Intermediate Hamiltonians for the hyperbolic screened Coulomb potential

In the continuum in three dimensions, H = −½∇² + V(r) in atomic units, with V(r) = −0.05/sinh(0.05r). Bound the lowest level E with ℓ = 1, by splitting off a solvable Coulomb Hamiltonian H₀ and projecting the rest on N functions. Errors, in brackets, are relative to the binding energy.

Bounds are rounded outwards (lower ones down, upper ones up), and the Sturmians' κ and Z in the safe direction. Errors come from the printed numbers.

Write H = H₀ + W with W > 0. By Cauchy–Schwarz, W ≥ Σ|i⟩(B⁻¹)ᵢⱼ⟨j| for any N functions, where Bᵢⱼ = ⟨i|1/W|j⟩. Bazley takes H₀'s lowest eigenstates, so the levels are bounded below by those of an N×N matrix, but capped at the first level of H₀ that is left out. Ritz's upper bound uses ⟨i|W|j⟩ in place of B⁻¹. Integrals and eigenvalues are enclosed in interval arithmetic, and errors are measured from the middle of a validated node count's interval. The tables give that matrix's lowest eigenvalue, the cap, and the resulting bounds.

For ℓ = 1, −0.122951110 < E < −0.122951109, and the next level is between −0.050741 and −0.050740. The base potential −1.05/r leaves W = 1.05/r − 0.05/sinh(0.05r). H₀'s levels begin −441/3200, −49/800 and −441/12800, and its first two reduced radial functions are r²e^(−21r/40) and (1 − 7r/40)r²e^(−7r/20). In the first, ⟨1/W⟩ ≈ 74.8377, whose inverse 0.0133622 replaces ⟨W⟩ ≈ 0.0150875. For N = 2, with normalized functions, B ≈ [[74.83771, −12.69436], [−12.69436, 102.3488]] and B⁻¹ ≈ [[0.0136494, 0.00169294], [0.00169294, 0.00998049]].
N | matrix's lowest | cap | lower | Ritz | lower, next level
1 | −0.12445 | −49/800 | −0.1245 (1.3%) | −0.12272 (0.19%) | −0.0613 (21%)
2 | −0.124202 | −441/12800 | −0.1243 (1.1%) | −0.12281 (0.11%) | −0.05124 (0.98%)
3 | −0.12411 | −0.02205 | −0.1242 (1.0%) | −0.12283 (0.099%) | −0.05123 (0.96%)
4 | −0.12406 | −49/3200 | −0.1241 (0.93%) | −0.12284 (0.090%) | −0.05122 (0.95%)
6 | −0.12403 | −441/51200 | −0.1241 (0.93%) | −0.122856 (0.077%) | −0.05121 (0.93%)

The deeper base −3.9/r, tuned for N = 6, has the levels −1.90125, −0.845 and −0.4753125. In its lowest state, ⟨1/W⟩ ≈ 0.4419116, whose inverse 2.26290 replaces ⟨W⟩ ≈ 2.82803. For N = 2, with normalized functions, B ≈ [[0.441912, −0.156185], [−0.156185, 1.10287]] and B⁻¹ ≈ [[2.38212, 0.337349], [0.337349, 0.954499]].
N | matrix's lowest | cap | lower | Ritz | lower, next level
1 | 0.3616 | −0.845 | −0.845 (587%) | 0.93 (856%) | −0.845 (1570%)
2 | −0.0899 | −0.4753125 | −0.476 (287%) | −0.070 (43%) | −0.476 (838%)
3 | −0.122107 | −0.3042 | −0.305 (148%) | −0.1205 (2.0%) | −0.305 (501%)
4 | −0.123185 | −0.21125 | −0.212 (72%) | −0.12269 (0.21%) | −0.212 (318%)
6 | −0.123188 | −0.118828 | −0.12319 (0.19%) | −0.12269 (0.21%) | −0.1189 (134%)
The cap sets the lower bound on E at N = 1, 2, 3 and 4.

Bound Coulomb states are not complete, but the Sturmians Sₙ, which are r² e^(−κr) times Laguerre polynomials orthonormal in the weight 1/r, are. With a base −Z/r, they make H₀ + ½κ² diagonal, with entries κ(n + 2) − Z for n = 0, 1, …. Projecting W on Sₙ/r then proves E ≥ −½κ² if that diagonal plus B⁻¹ is positive, and no omitted entry is negative. Any Z ≥ 1 keeps W positive, and Z is taken about as large as the omitted entries allow. The Ritz column uses its own κ, at which −½κ² is its result. For N = 1, κ = 0.4958888 and Z = 1.48 give the entries −0.4882224 and 0.0076664, and B⁻¹ ≈ 0.48822254 lifts the first to 1.4×10⁻⁷. For N = 2, κ = 0.495885306 and Z = 1.98 give the entries −0.988229388, −0.492344082 and 0.003541224. Then B ≈ [[1.0118436945, 0.0083194570944], [0.0083194570944, 0.99983205317]], and the sum [[0.0001331672, −0.008224021], [−0.008224021, 0.5078923]] has determinant 7.4×10⁻¹¹.
N | κ | Z | lower | Sturmian Ritz | time
1 | 0.4958888 | 1.48 | −0.1229529 (0.0015%) | −0.122915 (0.029%) | 0.2 s
2 | 0.495885306 | 1.98 | −0.1229511184 (7.2×10⁻⁶%) | −0.1229498 (0.0011%) | 0.4 s
From below, one Sturmian beats the best result with six bound states.